The order of the low levels of two electrons on five charges 3/4 (centred tetrahedron, R = 2.5 bohr)

Two electrons move in the continuum around fixed point charges: X(2), X(3), X(4) and X(5) form a regular tetrahedron, at a distance R from X(1) at its centre, where R = 2.5. In atomic units Ĥ = h₁ + h₂ + 1/r₁₂, with h = −∇²/2 − (3/4)/r_X(1) − (3/4)/r_X(2) − (3/4)/r_X(3) − (3/4)/r_X(4) − (3/4)/r_X(5). Energies omit the Coulomb energy among the centres, 4·(9/16)/2.5 + 6·(9/16)/4.082 ≈ 1.727. The point group is Td, with X(1) at (0, 0, 0) and X(2) at (1.44, 1.44, 1.44) and the others placed by symmetry. Levels are numbered 1¹A₁, 2¹A₁, … in each sector. How much of their order can be proved?

Bounds are rounded outwards (lower ones down, upper ones up). Gaps come from the printed numbers.

The states of h below −0.359 are counted by the eigenvalues above 1 of its Birman–Schwinger kernel. Expanding that in 1425 Sturmians, with a bound on the rest, shows that eigenvalue number 27 is at most 0.956, so there are only 26: 4×a₁ + 5×t₂ + 2×e + t₁. Gaussian orbitals |i⟩ approximate those, and 2×t₂ + 2×a₁ + e more allow for correlation. Bounds on their residuals prove h ≥ Σ eᵢ|i⟩⟨i| − 0.359(1 − P), where P projects on all 36. These are the main ones used below, with their radius about the centre of charge, their mean inverse distance from each kind of centre (which shows where they sit) and their e:

orbital | √⟨r²⟩ | ⟨1/r_X(1)⟩ | ⟨1/r_X(2)⟩ | e
1a₁ | 1.84 | 0.85 | 0.41 | −1.4602
1t₂ | 2.78 | 0.43 | 0.42 | −1.0618
2a₁ | 3.34 | 0.59 | 0.35 | −0.8357
2t₂ | 3.55 | 0.34 | 0.32 | −0.7009
1e | 3.9 | 0.30 | 0.28 | −0.6368

Without repulsion a configuration has its bare energy, the sum of its e. A state with an electron outside P is only known to lie above −1.4602 − 0.359 = −1.8192, a ceiling on every bound from these orbitals. Bazley's projection restores part of the repulsion: by Cauchy–Schwarz, 1/r₁₂ is at least the operator that is (Q r₁₂ Q)⁻¹ on a set Q of configurations and 0 elsewhere, so that replacement lowers every level. Here Q holds all 1296 products, and the true Ĥ in the same space gives upper bounds (24 s). Each gap is relative to the level's distance below the one-electron ion at −1.460.

level | leading configuration (uncertified) | its bare energy | lower | upper | gap
1¹A₁ | (1a₁)² 90% | −1.4602 − 1.4602 = −2.9204 | −2.463 | −2.451 | 1.2%
1³T₂ | 1a₁ 1t₂ 97% | −1.4602 − 1.0618 = −2.5220 | −2.213 | −2.209 | 0.53%
1¹T₂ | 1a₁ 1t₂ 88% | −1.4602 − 1.0618 = −2.5220 | −2.138 | −2.128 | 1.5%
1³A₁ | 1a₁ 2a₁ 94% | −1.4602 − 0.8357 = −2.2959 | −2.004 | −1.999 | 0.93%
2¹A₁ | 1a₁ 2a₁ 68% | −1.4602 − 0.8357 = −2.2959 | −1.930 | −1.912 | 4.0%
2¹T₂ | 1a₁ 2t₂ 73% | −1.4602 − 0.7009 = −2.1611 | −1.893 | −1.886 | 1.6%
2³T₂ | 1a₁ 2t₂ 91% | −1.4602 − 0.7009 = −2.1611 | −1.887 | −1.880 | 1.7%
1¹E | (1t₂)² 59% | −1.0618 − 1.0618 = −2.1236 | −1.878 | −1.875 | 0.72%
1³T₁ | (1t₂)² 97% | −1.0618 − 1.0618 = −2.1236 | −1.856 | −1.852 | 1.0%
1³E | 1a₁ 1e 91% | −1.4602 − 0.6368 = −2.0970 | −1.844 | −1.838 | 1.6%

The same calculation puts every other level at −1.820 or above, so exactly 2·1 + 1·2 + 3·3 + 1·6 + 3·9 = 46 states lie lower, counting each level's spin and spatial degeneracy. The proved order is 1¹A₁ < 1³T₂ < 1¹T₂ < 1³A₁ < 2¹A₁ < {2¹T₂, 2³T₂} < 1¹E < 1³T₁ < 1³E, with overlapping enclosures in braces.

Separate Temple–Lehmann bounds with correlated Gaussians narrow 1¹A₁ to [−2.453084, −2.4530499], 1³T₂ to [−2.2096667, −2.2096337], 1¹T₂ to [−2.1304276, −2.1303324] and 2¹A₁ to [−1.91668, −1.91639].

Where one configuration makes up at least half of both a triplet and a singlet of the same symmetry, the best of these enclosures test Hund's rule. The means are those of the pure configuration in each spin:

configuration | levels | ⟨r₁₂⟩ | ⟨1/r₁₂⟩ | singlet − triplet | lower level
1a₁ 1t₂ | 1³T₂, 1¹T₂ | 3.44, 2.76 | 0.332, 0.465 | [0.0792061, 0.0793343] | triplet
1a₁ 2a₁ | 1³A₁, 2¹A₁ | 3.59, 3.37 | 0.319, 0.465 | [0.08232, 0.08761] | triplet
1a₁ 2t₂ | 2³T₂, 2¹T₂ | 3.78, 3.69 | 0.305, 0.342 | [−0.013, 0.001] | undecided